A nonomino in the magnetic field B = 2

· ■ ■ ·
■ ■ ■ ■
■ ■ ■ ·

These unit squares have the origin at the picture's lower left corner. Bound the lowest eigenvalue λ₁ of the continuum (−i∇ − A)², with curl A = B and hard walls.

Bounds, including that on |A|, are rounded outwards (lower ones down, upper ones up). Percentages come from the printed bounds.

The flux is 2×9/2π = 2.86 quanta. Take A = B(−0.6y + 0.9, 0.4x − 0.6).

hull corner | A/B | squared
(3, 3) | (−0.9, 0.6) | 1.17
(1, 3) | (−0.9, −0.2) | 0.85
(0, 2) | (−0.3, −0.6) | 0.45
(0, 0) | (0.9, −0.6) | 1.17
(3, 0) | (0.9, 0.6) | 1.17
(4, 1) | (0.3, 1) | 1.09
(4, 2) | (−0.3, 1) | 1.09

So |A| ≤ 1.09B, and by the triangle inequality no √λₙ moves faster than 1.09 per unit of B. If the bound so carried for level n exceeds Ritz value n − 1, Lehmann–Goerisch restores tight lower bounds below n. Each step thus spends at least one level. At B = 0, where Lehmann–Goerisch starts the chain from Liu's bound on a higher level, 2.5895 ≤ λ₁ ≤ 2.5898. Each row carries one bound to the next field, checks it against the Ritz value below it, and encloses λ₁ there.

at the old B | new B | carried bound | Ritz | λ₁
λ₁₉ ≥ 35.48 | 0.2 | (√35.48 − 0.218)² ≥ 32.93 | λ₁₈ ≤ 32.43 | 2.594 to 2.595
λ₁₈ ≥ 32.14 | 0.32 | (√32.14 − 0.1308)² ≥ 30.67 | λ₁₇ ≤ 30.12 | 2.601 to 2.603
λ₁₇ ≥ 29.87 | 0.36 | (√29.87 − 0.0436)² ≥ 29.39 | λ₁₆ ≤ 29.11 | 2.605 to 2.606
λ₁₆ ≥ 28.89 | 0.38 | (√28.89 − 0.0218)² ≥ 28.65 | λ₁₅ ≤ 28.31 | 2.606 to 2.608
λ₁₅ ≥ 28.11 | 0.42 | (√28.11 − 0.0436)² ≥ 27.64 | λ₁₄ ≤ 27.31 | 2.610 to 2.612
λ₁₄ ≥ 27.09 | 0.64 | (√27.09 − 0.2398)² ≥ 24.65 | λ₁₃ ≤ 24.27 | 2.639 to 2.640
λ₁₃ ≥ 24.14 | 0.7 | (√24.14 − 0.0654)² ≥ 23.50 | λ₁₂ ≤ 23.31 | 2.648 to 2.650
λ₁₂ ≥ 23.07 | 0.9 | (√23.07 − 0.218)² ≥ 21.02 | λ₁₁ ≤ 20.81 | 2.687 to 2.688
λ₁₁ ≥ 20.75 | 0.96 | (√20.75 − 0.0654)² ≥ 20.15 | λ₁₀ ≤ 19.92 | 2.700 to 2.702
λ₁₀ ≥ 19.83 | 1.14 | (√19.83 − 0.1962)² ≥ 18.12 | λ₉ ≤ 17.96 | 2.745 to 2.747
λ₉ ≥ 17.91 | 1.4 | (√17.91 − 0.2834)² ≥ 15.59 | λ₈ ≤ 15.37 | 2.824 to 2.825
λ₈ ≥ 15.33 | 1.44 | (√15.33 − 0.0436)² ≥ 14.99 | λ₇ ≤ 14.80 | 2.837 to 2.839
λ₇ ≥ 14.74 | 1.64 | (√14.74 − 0.218)² ≥ 13.11 | λ₆ ≤ 13.05 | 2.910 to 2.911
λ₆ ≥ 12.91 | 1.88 | (√12.91 − 0.2616)² ≥ 11.09 | λ₅ ≤ 10.93 | 3.008 to 3.009
λ₅ ≥ 10.89 | 2 | (√10.89 − 0.1308)² ≥ 10.04 | λ₄ ≤ 9.593 | 3.06216 to 3.06252

After 15 steps with 1286 quintic functions (3.8 s), 3.06216 ≤ λ₁ ≤ 3.06252, a width of 0.076% of the magnetic shift, which is about 3.06252 − 2.5895 = 0.47302. Also 4.969 ≤ λ₂ ≤ 4.971 and 7.366 ≤ λ₃ ≤ 7.368. The Landau bound λ₁ ≥ B reaches 65% of λ₁, and the diamagnetic bound, which is the field-free 2.5895, reaches 85%. Uncertified, the field-free state has the position covariance C ≈ [0.291, 0.061; 0.061, 0.261], so its shift B² det C/tr C ≈ 0.523 in the best linear gauge is 1.11 times the true one.